First stop band for sound in a laminate of four layers

Longitudinal waves cross an infinite laminate of period 1, obeying −(p u′)′ = λ w u with λ = (2πν)². Its layers have thicknesses d = 0.3, 0.1, 0.3 and 0.3, moduli p = 2, 4, 4 and 1, and densities w = 3, 5, 1 and 3. Bound the frequencies ν₁ and ν₂ at the edges of the first gap.

Bounds are rounded outwards (lower ones down, upper ones up). Percentages come from the printed numbers, and those after “at least” are rounded down.

The edges are the two lowest antiperiodic eigenvalues λⱼ = 1/xⱼ, and by Hadamard's theorem the period's transfer matrix has (2 + tr T)/4 = Π(1 − λxⱼ). A layer with r = d/p, m = wd and φ² = λrm multiplies (u, pu′) by [[cos φ, r sin φ/φ], [−λm sin φ/φ, cos φ]]. The running product T is a power series with exact rational coefficients, shown here cut short and rounded:

through layer | r | m | T₁₁ | T₁₂ | T₂₁ | T₂₂
1 | 0.15 | 0.9 | 1 − 0.0675λ + 0.00075938λ² | 0.15 − 0.003375λ | −0.9λ + 0.02025λ² | 1 − 0.0675λ + 0.00075938λ²
2 | 0.025 | 0.5 | 1 − 0.09625λ + 0.0017409λ² | 0.175 − 0.0060521λ | −1.4λ + 0.060667λ² | 1 − 0.14875λ + 0.0030315λ²
3 | 0.075 | 0.3 | 1 − 0.2125λ + 0.0077885λ² | 0.25 − 0.019458λ | −1.7λ + 0.10642λ² | 1 − 0.2125λ + 0.0067385λ²
4 | 0.3 | 0.9 | 1 − 0.8575λ + 0.094389λ² | 0.55 − 0.13046λ | −2.6λ + 0.56767λ² | 1 − 0.5725λ + 0.066101λ²

The full, unrounded product has
(2 + tr T)/4 ≈ 1 − 0.3575 λ + 0.0401224 λ² − 0.00178980 λ³ + 4.25714×10⁻⁵ λ⁴ − 6.28077×10⁻⁷ λ⁵ + …

The xⱼ are the Green's operator's eigenvalues, all positive, and Newton's identities give its traces sₙ = Σ xⱼⁿ:
s₁ = Σr Σm/4 = 0.55×2.6/4 = 0.3575
s₂ ≈ 0.3575 s₁ − 0.0401224 × 2 ≈ 0.0475615
s₃ ≈ 0.3575 s₂ − 0.0401224 s₁ + 0.00178980 × 3 ≈ 0.00802888
s₄ ≈ 0.3575 s₃ − 0.0401224 s₂ + 0.00178980 s₁ − 4.25714×10⁻⁵ × 4 ≈ 0.00143161
s₅ ≈ 0.3575 s₄ − 0.0401224 s₃ + 0.00178980 s₂ − 4.25714×10⁻⁵ s₁ + 6.28077×10⁻⁷ × 5 ≈ 0.000262709

Since x₁ ≤ s₁, ν₁ ≥ 0.266 (Lyapunov, Krein). The ratio sₙ/sₙ₋₁ bounds x₁ from below, being a weighted mean of the xⱼ. Likewise the roots of (s₃ − xs₂)(s₅ − xs₄) = (s₄ − xs₃)² are Ritz values, and bound x₁ and x₂ from below. From these s₂ to s₅, x² − 0.27591x + 0.016476 ≈ 0, so x₁ ≥ 0.18850 and x₂ ≥ 0.0874. Each leaves less of s₅ for the other: x₁⁵ + x₂⁵ ≤ s₅, with x₂ ≤ x₁, gives x₁ ≤ 0.19152 and x₂ ≤ 0.120. The exact traces confirm all four. Without rounding, in terms of ν = 1/(2π√x), and ending at other traces, against a true gap of about 0.13008 (uncertified, from the roots of 2 + tr T):

last trace | ν₁ | ν₂ | share of the gap proved
1 | ≥ 0.266 | ≥ 0.376 | none
2 | [0.340, 0.437] | ≥ 0.405 | none
3 | [0.355, 0.388] | ≥ 0.414 | 20.0%
4 | [0.360, 0.375] | [0.427, 0.876] | 40.0%
5 | [0.3636, 0.3666] | [0.459, 0.539] | 71.0%
6 | [0.36454, 0.36485] | [0.485, 0.501] | 92.4%
7 | [0.364644, 0.364671] | [0.4932, 0.4957] | 98.8%
8 | [0.3646533, 0.3646556] | [0.49449, 0.49488] | 99.8%
9 | [0.3646541, 0.3646544] | [0.494695, 0.494757] | 99.97%

Nine traces take 7 ms and forbid 0.3646544 < ν < 0.494695, a band 30% as wide as its central frequency. By their upper bounds, the two edges supply at least 53% and 28% of s₁, and 86% and 13% of s₃. The travel time is Σ√(rm) ≈ 0.367 + 0.112 + 0.150 + 0.520, so Bragg's condition gives ν ≈ 0.435, inside the gap.